A renormalized lower bound for the spin-½ XX chain with a field along x

Each site n ∈ ℤ has a spin Sₙ of length ½ (ħ = 1), and

H = Σₙ [SˣₙSˣₙ₊₁ + SʸₙSʸₙ₊₁ − 0.25 Sˣₙ].

Bound the ground-state energy per site, e, by consistent marginals that a matrix-product tensor compresses.

Bounds are rounded outwards (lower ones down, upper ones up). Gaps come from the printed numbers.

Turning every second spin by π about x makes the summand SˣₙSˣₙ₊₁ − SʸₙSʸₙ₊₁ − 0.25 Sˣₙ, and all below is in that frame. Take the matrix-product state with A(↑) = [[1, 7], [−7, 1]] and A(↓) = [[9, 0], [0, 0]]. On the entries 11, 12, 22 of a symmetric M, its transfer map M → ΣAMAᵀ is [[82, 14, 49], [−7, −48, 7], [49, −14, 1]], with leading eigenvalue 104.93. Contracting with the left and right fixed points [[0.678, 0.016], [0.016, 0.322]] and [[0.678, −0.016], [−0.016, 0.322]] (shown rounded) gives ⟨SˣₙSˣₙ₊₁⟩ = −0.14410, ⟨SʸₙSʸₙ₊₁⟩ = 0.14826 and ⟨Sˣₙ⟩ = 0.04644, so e ≤ −0.3039. Bond dimension χ = 48 gives e ≤ −0.32183. The best product state found has −0.25781, which puts the correlation energy at about 0.06402. Gaps to −0.32183, in brackets below, are fractions of that.

Minimizing the energy over density matrices of a window whose left and right marginals agree gives e ≥ −0.50001 on 2 sites (278%), −0.358 on 3 (56%), −0.355 on 4 (52%), −0.335 on 5 (21%), −0.335 on 6 (21%) and −0.3279 on 7 (9.5%), the last in 2 s.

Beyond six sites, keep only ω = (1⊗W⊗1)ρ(1⊗W⊗1)ᵀ, of side 4χ², where W sends the inner spins to the product of their matrices: ↑↑ → [[−48, 14], [−14, −48]], ↑↓ → [[9, 0], [−63, 0]], ↓↑ → [[9, 63], [0, 0]], ↓↓ → [[81, 0], [0, 0]], and so on. If R and L multiply in one more spin's matrix on the right and on the left, the next length's ω′ ⪰ 0 has tr_right ω′ = (1⊗R)ω(1⊗R)ᵀ and tr_left ω′ = (L⊗1)ω(L⊗1)ᵀ. The state is also averaged over the rotation by π about x, which the six-site ρ must respect. The true state meets all these conditions whatever the tensor, so each entry below is a lower bound on e. A column ends when it stalls, closes the gap or reaches a preset length.

sites | side of ρ | the tensor above | a χ = 3 tensor with energy −0.3135 | a χ = 4 tensor with energy −0.3197
8 | 256 | −0.3279 (9.5%), 0.3 s | −0.3279 (9.5%), 0.7 s | −0.3279 (9.5%), 3 s
12 | 4096 | −0.3264 (7.1%), 0.5 s | −0.3243 (3.9%), 1 s | −0.3241 (3.5%), 19 s
16 | 65536 | −0.3262 (6.8%), 0.6 s | −0.3236 (2.8%), 3 s | −0.3233 (2.3%), 27 s
24 | 2²⁴ | −0.3262 (6.8%), 0.9 s | −0.3231 (2.0%), 5 s | −0.32257 (1.2%), 47 s
32 | 2³² | not run | −0.3230 (1.8%), 7 s | not run

Compression leaves a gap of 0.00074 at best in this table, 8.2 times smaller than the 0.00607 of seven full sites. A random χ = 2 tensor gives −0.3281 (9.8%) on 12 sites. Altogether −0.32257 ≤ e ≤ −0.32183. The lower bound comes from the table's entry for 24 sites and χ = 4, and the upper from the state with χ = 48, by separate certificates that are not printed.

uncertified mean, in the turned frame | optimum on 24 sites, χ = 4 | a trial state of large χ
SˣₙSˣₙ₊₁ | −0.1467 | −0.1426
SʸₙSʸₙ₊₁ | 0.1690 | 0.1716
Sˣₙ | 0.0277 | 0.0306